Three bosons on a ring with a barrier

Three bosons (ħ = m = 1) move in the continuum on a ring of circumference 6, with −3 ≤ x ≤ 3, in the potential v(x) = 0.2χ[−0.5, 0.5], where χ is 1 on its interval and 0 elsewhere. They have the softened dipolar repulsion w(r) = 0.5/(r² + 0.5625)^(3/2) along the chord r = (6/π)|sin(πΔx/6)|. E is the lowest level without flux. What does a flux Φ of half a quantum do?

Bounds, including those on w and one-particle levels, are rounded outwards (lower ones down, upper ones up). Tabulated gaps come from the printed numbers.

The lowest one-particle levels are:
Φ | orbital | free wavenumber | energy to first order in v | certified at least
0 | 1 | 0 | 0 + 0.033 | 0.029
0 | 2, 3 | ±(1/3)π | 0.548 + 0.033 ± 0.028 | 0.553, 0.610
0 | 4, 5 | ±(2/3)π | 2.193 + 0.033 ± 0.014 | 2.212, 2.242
½ | 1, 2 | ±(1/6)π | 0.137 + 0.033 ± 0.032 | 0.138, 0.198
Dropping w gives E ≥ 3 × 0.029 = 0.087, and w ≥ w(6/π) ≥ 0.057 for each of three pairs raises that to 0.258.

A preliminary trial state gives E ≤ 0.88. Bazley's inequality w ≥ P[P(w + c)⁻¹P]⁻¹P − c holds for any projection P and shift c > 0. If P keeps the orbital products with energy under the cutoff 0.88 + 3c, all others stay at or above 0.88, and a finite matrix gives the bound. Projected singly, the pairs in the orbitals (1,1,1), even or odd under exchange, would trade means for harmonic means:
pair | number | ⟨w⟩ | 1/⟨1/(w + 0.2)⟩ − 0.2
(1,1) even | 3 | 0.316 | 0.182
First order is about 0.087 + 3 × 0.316 ≈ 1.035. The cutoff 1.48 keeps six states and gives 0.792. The best trial state's main configurations in the first eight orbitals have these uncertified weights.
orbitals | energy | in that matrix's lowest state | in the best trial state
(1,1,1) | 3 × 0.029 = 0.087 | 0.9314 | 0.9106
(1,2,2) | 0.029 + 2 × 0.553 = 1.135 | 0.0354 | 0.0426
(1,3,3) | 0.029 + 2 × 0.610 = 1.249 | 0.0269 | 0.0333
(1,1,3) | 2 × 0.029 + 0.610 = 0.668 | 0.0063 | 0.0084
(2,3,4) | 0.553 + 0.610 + 2.212 = 3.375 | left out | 0.0014
(1,4,4) | 0.029 + 2 × 2.212 = 4.453 | left out | 0.0010
(1,5,5) | 0.029 + 2 × 2.242 = 4.513 | left out | 0.0010
all others | – | under 0.0005 | 0.0017

Rayleigh–Ritz gives upper bounds, and gaps are relative to w's effect, 0.785.
c | cutoff | states | lower | upper | gap | time
0.2 | 1.48 | 6 | 0.792 | 0.892 | 13% | 30 ms
0.7 | 2.98 | 16 | 0.834 | 0.892 | 7.4% | 30 ms
2 | 6.88 | 47 | 0.8677 | 0.8737 | 0.76% | 30 ms
5 | 15.88 | 138 | 0.87170 | 0.87223 | 0.068% | 40 ms
10 | 30.88 | 364 | 0.872065 | 0.872086 | 0.0027% | 80 ms
20 | 60.88 | 952 | 0.8720788 | 0.8720807 | 0.00024% | 0.72 s
So 0.8720788 ≤ E ≤ 0.8720807. Even without w, the enclosures of the orbital energies would leave a gap of 1.1×10⁻⁶. The trial state has ⟨Σw⟩ ≈ 0.677 and largest natural occupations 2.832, 0.088, 0.073, 0.003.

The same method encloses the other state.
state | bound without w | main orbitals and weight | lower | upper | minus E
lowest level at Φ = ½ | 0.414 | (1,2,2), 54% | 1.2699307 | 1.2699324 | [0.3978500, 0.3978536]
The flux raises the ground state by between 0.3978500 and 0.3978536.

Other repulsions give:
w | ground state at Φ = 0 | at Φ = ½ | shift
0.05/(r² + 0.5625)^(3/2) | [0.17985, 0.17986] | [0.53389, 0.53390] | [0.35403, 0.35405]
0.125/(r² + 0.5625)^(3/2) | [0.31068, 0.31069] | [0.68875, 0.68876] | [0.37806, 0.37808]
0.25/(r² + 0.5625)^(3/2) | [0.51209, 0.51211] | [0.90475, 0.90476] | [0.39264, 0.39267]
0.75/(r² + 0.5625)^(3/2) | [1.19420, 1.19421] | [1.59169, 1.59170] | [0.39748, 0.39750]